Li₂⁵⁺ at a bond length of 4, lowest πu state: bounding the mean inverse distance from a nucleus from both sides by a moment bootstrap

An electron moves around two fixed nuclei on the z axis: A, of charge 3, at z = −2, and B, of charge 3, at z = 2. Its distances are a from A and b from B. E is the lowest level with angular momentum 1 about the z axis. In atomic units, without the constant Coulomb energy between A and B,
  H = −∇²/2 + V, with V = −3/a − 3/b.
Take it as known from a trial state that E ≤ −1.91955. The trial state's other means are not bounds, however. The task is to bound the mean inverse distance from a nucleus in the exact state, without a basis set.

Use the prolate spheroidal coordinates λ = (a + b)/4 and μ = (a − b)/4, and let p = λ² − μ², so that λ ≥ 1, −1 ≤ μ ≤ 1 and V = −3λ/p. The lowest state is unique and has no nodes beyond those that its symmetry forces, so it is χ times a function of λ and μ that is even in μ, where χ = x + iy. As ∇²χ = 0, ∇²(χf) = χΔf, where Δf = ∇²f + 2∇χ·∇f/χ. Then
  |∇λ|² = (λ² − 1)/(4p), |∇μ|² = (1 − μ²)/(4p), ∇λ·∇μ = 0, Δλ = λ/p, Δμ = −μ/p.
The quantity to bound is the mean of O = λ/(2p). In the trial state, which comes from a large variational calculation, this mean is about 0.491 (computed).

Let ψ be the lowest state, ⟨X⟩ the mean of X with weight |ψ|², and g = ∇ ln(ψ/χ). For any function f, ⟨f(H − E)⟩ = 0, which after integrating by parts reads
  ⟨f|g|²/2 + f(V − E) − Δf/4⟩ = 0.
For any vector field Y, integrating by parts gives
  ⟨Y·g + div Y/2⟩ = 0,
where div includes the weight |χ|², so that div(h∇v) = ∇h·∇v + hΔv. Here Y and ∇f must stay bounded near the charges, have no jumps, and grow at most like a power, so that no boundary term is left. The bootstrap keeps a few of these identities, forgets that they come from a wave function, and allows any probability distribution of the configuration and of g that satisfies them. The bound is the most extreme mean of any allowed distribution. An identity that this distribution already satisfies can't improve it alone. One that it violates may not either, if other distributions tie with it. To prove a bound, add the identities with multipliers, so that f and Y become sums. Completing the square in g gives
  ⟨f(V − E) − Δf/4 + div Y/2 − |Y|²/(2f)⟩ ≤ 0, provided that f ≥ 0.
As f ≥ 0, this stays true with E raised to −1.91955. Call the function in these brackets U. Then if O + U ≥ C everywhere, ⟨O⟩ ≥ C, and if O − U ≤ C everywhere, ⟨O⟩ ≤ C. “Proved” means that this was verified rigorously for all configurations by Bernstein subdivision. Proved bounds are rounded outwards. Limits are for ε → 0⁺, and a vanishing probability can still add to a mean that is large there. The distributions are rounded, so they meet even the kept identities only to within about 3% of their terms.

Each round scans a list of 26 simple identities for single additions, taking each f with its matching Y. It also looks for groups, by adding all the identities up to some degree and, if they gain, dropping the least useful in turn. It sets aside additions that gain too little, are numerically doubtful, or would bring more than 6 new identities or 14 in all. Of the rest it keeps the one with the largest estimate of ln(old gap/new gap)/(n + 1), even if another has a better bound. Here n is the number of identities added, and the gap is to the trial state's mean of O. Any other additions shown are picked afterwards, and only if their bounds are worse and don't nearly tie. The tests on the distributions also come afterwards, and play no part in the choice.

First the lower bound. Start with (1) and (2):
  (1) f = 1: ⟨|g|²⟩/2 − 3⟨λ/p⟩ − E = 0.
  (2) Y = ∇λ: ⟨∇λ·g⟩ + ⟨λ/p⟩/2 = 0.
With f = 0.216 and Y = 0.3∇λ, ⟨O⟩ ≥ 0.362 is proved.
The allowed distribution with the smallest ⟨O⟩ is about this one (computed), which no wave function has:
  probability 1 at λ = 2, μ = 1 (on the axis, 2.0 from B), with g = −1.39∇λ
  probability 0.12ε at λ = 1 + ε, μ = 1 (at B), with g = −1.39∇λ

Round 1. Some of the candidate identities, tested on this distribution with E = −1.91955:
  (3) Y = μ²∇λ: ⟨μ²∇λ·g⟩ + ⟨λμ²/p⟩/2 = 0.
    Here the left side is −0.348 + 0.363 ≈ 0.015.
  (4) f = λ: ⟨λ|g|²⟩/2 − ⟨λ/p⟩/4 − 3⟨λ²/p⟩ − E⟨λ⟩ = 0.
    Here the left side is 0.48 − 0.18 − 4.18 + 3.84 ≈ −0.04.
  (5) Y = λ∇λ: ⟨λ∇λ·g⟩ + 5⟨λ²/p⟩/8 − ⟨1/p⟩/8 = 0.
    Here the left side is −0.695 + 0.871 − 0.049 ≈ 0.127.
  (6) Y = μ∇μ: ⟨μ∇μ·g⟩ + ⟨1/p⟩/8 − 5⟨μ²/p⟩/8 = 0.
    Here the left side is 0 + 0.049 − 0.246 ≈ −0.197.
Adding identities to those kept so far would give (computed):
  (3): no gain (meaning under about 1% of what is left to gain)
  (4) and (5): ⟨O⟩ ≥ 0.384
  (6): ⟨O⟩ ≥ 0.426
Keep (6). With f = 0.53 and Y = 1.4∇λ − μ∇μ, ⟨O⟩ ≥ 0.425 is proved.
The allowed distribution with the smallest ⟨O⟩ is about this one (computed), which no wave function has:
  probability 1 at λ = 1.44, μ = 0.63 (1.6 from B), with g = −2.64∇λ + 1.19∇μ

Round 2. Some of the candidate identities, tested on this distribution with E = −1.91955:
  (7) f = μ²: ⟨μ²|g|²⟩/2 − ⟨1/p⟩/8 + 5⟨μ²/p⟩/8 − 3⟨λμ²/p⟩ − E⟨μ²⟩ = 0.
    Here the left side is 0.25 − 0.07 + 0.15 − 1.02 + 0.76 ≈ 0.07.
  (8) Y = λμ∇μ: ⟨λμ∇μ·g⟩ + ⟨λ/p⟩/8 − 5⟨λμ²/p⟩/8 = 0.
    Here the left side is 0.097 + 0.107 − 0.213 ≈ −0.009.
  (9) f = λ²: ⟨λ²|g|²⟩/2 + ⟨1/p⟩/8 − 5⟨λ²/p⟩/8 − 3⟨λ³/p⟩ − E⟨λ²⟩ = 0.
    Here the left side is 1.29 + 0.07 − 0.77 − 5.34 + 3.98 ≈ −0.77.
  (10) Y = λ²∇λ: ⟨λ²∇λ·g⟩ + 3⟨λ³/p⟩/4 − ⟨λ/p⟩/4 = 0.
    Here the left side is −0.88 + 1.34 − 0.21 ≈ 0.25.
  (4) as above.
    Here the left side is 0.89 − 0.21 − 3.71 + 2.76 ≈ −0.27.
  (5) as above.
    Here the left side is −0.609 + 0.773 − 0.075 ≈ 0.089.
Adding identities to those kept so far would give (computed):
  (7), (8), (9) and (10): ⟨O⟩ ≥ 0.463
  (8): no gain
  (4) and (5): ⟨O⟩ ≥ 0.440
Keep (7), (8), (9) and (10). Leaving one of them out would give, for example (computed):
  (7), (8) and (9) alone: ⟨O⟩ ≥ 0.433
  (7), (9) and (10) alone: ⟨O⟩ ≥ 0.456
With f = 0.068 + 0.307λ² + 0.15μ² and Y = (0.14 + 1.2λ²)∇λ − λμ∇μ, ⟨O⟩ ≥ 0.462 is proved.
The allowed distribution with the smallest ⟨O⟩ is about this one (computed), which no wave function has:
  probability 0.936 at λ = 1.33, μ = 0.51 (1.6 from B), with g = −3.48∇λ + ∇μ
  probability 0.045 at λ = 1.28, μ = 1 (on the axis, 0.56 from B), with g = −2.92∇λ + 1.78∇μ
  probability 0.019 at λ = 3.8, μ = 1 (on the axis, 5.6 from B), with g = −3.76∇λ + 0.82∇μ

Round 3. Some of the candidate identities, tested on this distribution with E = −1.91955:
  (3) as above.
    Here the left side is −0.159 + 0.155 ≈ −0.004.
  (11) Y = μ³∇μ: ⟨μ³∇μ·g⟩ + 3⟨μ²/p⟩/8 − 7⟨μ⁴/p⟩/8 = 0.
    Here the left side is 0.0152 + 0.0875 − 0.0996 ≈ 0.0031.
  (12) Y = μ⁵∇μ: ⟨μ⁵∇μ·g⟩ + 5⟨μ⁴/p⟩/8 − 9⟨μ⁶/p⟩/8 = 0.
    Here the left side is 0.0040 + 0.0712 − 0.0932 ≈ −0.0180.
  (13) f = μ⁶: ⟨μ⁶|g|²⟩/2 − 15⟨μ⁴/p⟩/8 + 27⟨μ⁶/p⟩/8 − 3⟨λμ⁶/p⟩ − E⟨μ⁶⟩ = 0.
    Here the left side is 0.095 − 0.214 + 0.280 − 0.330 + 0.154 ≈ −0.015.
  (14) Y = μ⁶∇λ: ⟨μ⁶∇λ·g⟩ + ⟨λμ⁶/p⟩/2 = 0.
    Here the left side is −0.0580 + 0.0551 ≈ −0.0029.
  (5) as above.
    Here the left side is −0.662 + 0.771 − 0.087 ≈ 0.022.
  (4) as above.
    Here the left side is 1.23 − 0.23 − 3.70 + 2.64 ≈ −0.06.
Adding identities to those kept so far would give (computed):
  (3), (11), (12), (13) and (14): ⟨O⟩ ≥ 0.4805
  (5): ⟨O⟩ ≥ 0.4637
  (4) and (5): ⟨O⟩ ≥ 0.4637
Keep (3), (11), (12), (13) and (14). Leaving one of them out would give, for example (computed):
  (3), (11), (12) and (13) alone: ⟨O⟩ ≥ 0.4783
  (3), (11), (12) and (14) alone: ⟨O⟩ ≥ 0.4780
With f = 0.5327 + 0.283λ² − 0.964μ² + 0.4μ⁶ and Y = (1.69 + 1.1λ² − 3.7μ² + 1.3μ⁶)∇λ + (−2.6μ − 1.1λμ + 5.3μ³ − 1.8μ⁵)∇μ, ⟨O⟩ ≥ 0.48 is proved.
The allowed distribution with the smallest ⟨O⟩ is about this one (computed), which no wave function has:
  probability 0.626 at λ = 1.33, μ = 0.42 (1.8 from B), with g = −3.46∇λ + 1.55∇μ
  probability 0.16 at λ = 1.27, μ = 0.79 (0.96 from B), with g = −3.03∇λ + 2.27∇μ
  probability 0.15 at λ = 2.04, μ = 0.85 (2.4 from B), with g = −3.51∇λ + 1.43∇μ
  probability 0.064 at λ = 1.13, μ = 0.88 (0.50 from B), with g = −2.5∇λ + 2.16∇μ

Round 4. Some of the candidate identities, tested on this distribution with E = −1.91955:
  (5) as above.
    Here the left side is −0.715 + 0.813 − 0.091 ≈ 0.007.
  (15) f = λ³: ⟨λ³|g|²⟩/2 + 3⟨λ/p⟩/8 − 9⟨λ³/p⟩/8 − 3⟨λ⁴/p⟩ − E⟨λ³⟩ = 0.
    Here the left side is 3.50 + 0.36 − 2.04 − 7.84 + 6.08 ≈ 0.06.
  (16) Y = λ³∇λ: ⟨λ³∇λ·g⟩ + 7⟨λ⁴/p⟩/8 − 3⟨λ²/p⟩/8 = 0.
    Here the left side is −1.83 + 2.29 − 0.49 ≈ −0.03.
  (17) Y = λ²μ∇μ: ⟨λ²μ∇μ·g⟩ + ⟨λ²/p⟩/8 − 5⟨λ²μ²/p⟩/8 = 0.
    Here the left side is 0.170 + 0.163 − 0.339 ≈ −0.006.
  (4) as above.
    Here the left side is 1.41 − 0.24 − 3.90 + 2.71 ≈ −0.02.
Adding identities to those kept so far would give (computed):
  (5): ⟨O⟩ ≥ 0.4809
  (15) and (16): ⟨O⟩ ≥ 0.4806
  (17): ⟨O⟩ ≥ 0.4868
  (4) and (5): ⟨O⟩ ≥ 0.4837
Keep (17). With f = 0.4384 + 0.3259λ² − 1.074μ² + 0.32μ⁶ and Y = (1.284 + 1.27λ² − 3.98μ² + 1.4μ⁶)∇λ + (−3.39μ + 1.56λμ − 1.5λ²μ + 5.4μ³ − 1.7μ⁵)∇μ, ⟨O⟩ ≥ 0.4866 is proved.

Now the upper bound. Start with (1) and (2).
With f = 0.21 and Y = 2.3∇λ, ⟨O⟩ ≤ 2.8 is proved.

Round 1. Adding identities to those kept so far would give (computed):
  (6): ⟨O⟩ ≤ 0.65
  (4) and (5): no gain
  (8): ⟨O⟩ ≤ 0.67
  (9) and (10): no gain
Keep (6). With f = 0.57 and Y = 2.5∇λ − 2.4μ∇μ, ⟨O⟩ ≤ 0.647 is proved.
The allowed distribution with the largest ⟨O⟩ is about this one (computed), which no wave function has:
  probability 1 at λ = 1.26, μ = 0.78 (0.96 from B), with g = −4.39∇λ + 3.28∇μ

Round 2. Some of the candidate identities, tested on this distribution with E = −1.91955:
  (4) as above.
    Here the left side is 2.50 − 0.32 − 4.86 + 2.42 ≈ −0.26.
  (5) as above.
    Here the left side is −0.83 + 1.01 − 0.13 ≈ 0.05.
  (7) as above.
    Here the left side is 1.21 − 0.13 + 0.39 − 2.35 + 1.17 ≈ 0.29.
  (3) as above.
    Here the left side is −0.401 + 0.391 ≈ −0.010.
  (9) as above.
    Here the left side is 3.15 + 0.13 − 1.01 − 6.13 + 3.05 ≈ −0.81.
  (10) as above.
    Here the left side is −1.05 + 1.53 − 0.32 ≈ 0.16.
Adding identities to those kept so far would give (computed):
  (4) and (5): no gain
  (3) and (7): ⟨O⟩ ≤ 0.550
  (9) and (10): no gain
Keep (3) and (7). Leaving one of them out would give, for example (computed):
  (3) alone: no gain
  (7) alone: ⟨O⟩ ≤ 0.620
With f = 0.53 + 0.6μ² and Y = (2.28 + 2μ²)∇λ − 3μ∇μ, ⟨O⟩ ≤ 0.553 is proved.
The allowed distribution with the largest ⟨O⟩ is about this one (computed), which no wave function has:
  probability 0.88 at λ = 1.28, μ = 0.59 (1.4 from B), with g = −4.03∇λ + 2.4∇μ
  probability 0.12 at λ = 1.3, μ = 1 (on the axis, 0.60 from B), with g = −3.79∇λ + 2.65∇μ

Round 3. Some of the candidate identities, tested on this distribution with E = −1.91955:
  (8) as above.
    Here the left side is 0.201 + 0.137 − 0.331 ≈ 0.007.
  (9) as above.
    Here the left side is 2.34 + 0.11 − 0.88 − 5.44 + 3.16 ≈ −0.71.
  (10) as above.
    Here the left side is −0.91 + 1.36 − 0.27 ≈ 0.18.
  (11) as above.
    Here the left side is 0.055 + 0.154 − 0.224 ≈ −0.015.
  (4) as above.
    Here the left side is 1.82 − 0.27 − 4.23 + 2.46 ≈ −0.22.
  (5) as above.
    Here the left side is −0.709 + 0.882 − 0.107 ≈ 0.066.
Adding identities to those kept so far would give (computed):
  (8): no gain
  (9) and (10): no gain
  (11): ⟨O⟩ ≤ 0.530
  (4) and (5): no gain
Keep (11). With f = 0.3 + 1.17μ² and Y = (1.45 + 4μ²)∇λ + (−1.8μ − 1.6μ³)∇μ, ⟨O⟩ ≤ 0.533 is proved.
The allowed distribution with the largest ⟨O⟩ is about this one (computed), which no wave function has:
  probability 0.68 at λ = 1.27, μ = 0.47 (1.6 from B), with g = −4.18∇λ + 1.81∇μ
  probability 0.32 at λ = 1.3, μ = 0.86 (0.88 from B), with g = −3.78∇λ + 2.2∇μ

Round 4. Some of the candidate identities, tested on this distribution with E = −1.91955:
  (4) as above.
    Here the left side is 1.64 − 0.26 − 4.07 + 2.46 ≈ −0.23.
  (5) as above.
    Here the left side is −0.683 + 0.848 − 0.103 ≈ 0.062.
  (9) as above.
    Here the left side is 2.10 + 0.10 − 0.85 − 5.22 + 3.14 ≈ −0.73.
  (10) as above.
    Here the left side is −0.88 + 1.31 − 0.26 ≈ 0.17.
  (18) f = μ⁴: ⟨μ⁴|g|²⟩/2 − 3⟨μ²/p⟩/4 + 7⟨μ⁴/p⟩/4 − 3⟨λμ⁴/p⟩ − E⟨μ⁴⟩ = 0.
    Here the left side is 0.296 − 0.268 + 0.364 − 0.809 + 0.400 ≈ −0.017.
  (19) Y = μ⁴∇λ: ⟨μ⁴∇λ·g⟩ + ⟨λμ⁴/p⟩/2 = 0.
    Here the left side is −0.135 + 0.135 ≈ 0.000.
Adding identities to those kept so far would give (computed):
  (4) and (5): no gain
  (4), (5), (9) and (10): ⟨O⟩ ≤ 0.506
  (9) and (10): no gain
  (18) and (19): ⟨O⟩ ≤ 0.529
Keep (4), (5), (9) and (10). Leaving one of them out would give, for example (computed):
  (4), (9) and (10) alone: ⟨O⟩ ≤ 0.513
  (4), (5) and (9) alone: ⟨O⟩ ≤ 0.508
With f = 1.218 − 0.79λ + 0.13λ² + 1.295μ² and Y = (3.506 − 2λ + 0.3λ² + 4.9μ²)∇λ + (−2.17μ − 1.7μ³)∇μ, ⟨O⟩ ≤ 0.507 is proved.

Together, 0.4866 ≤ ⟨O⟩ ≤ 0.507.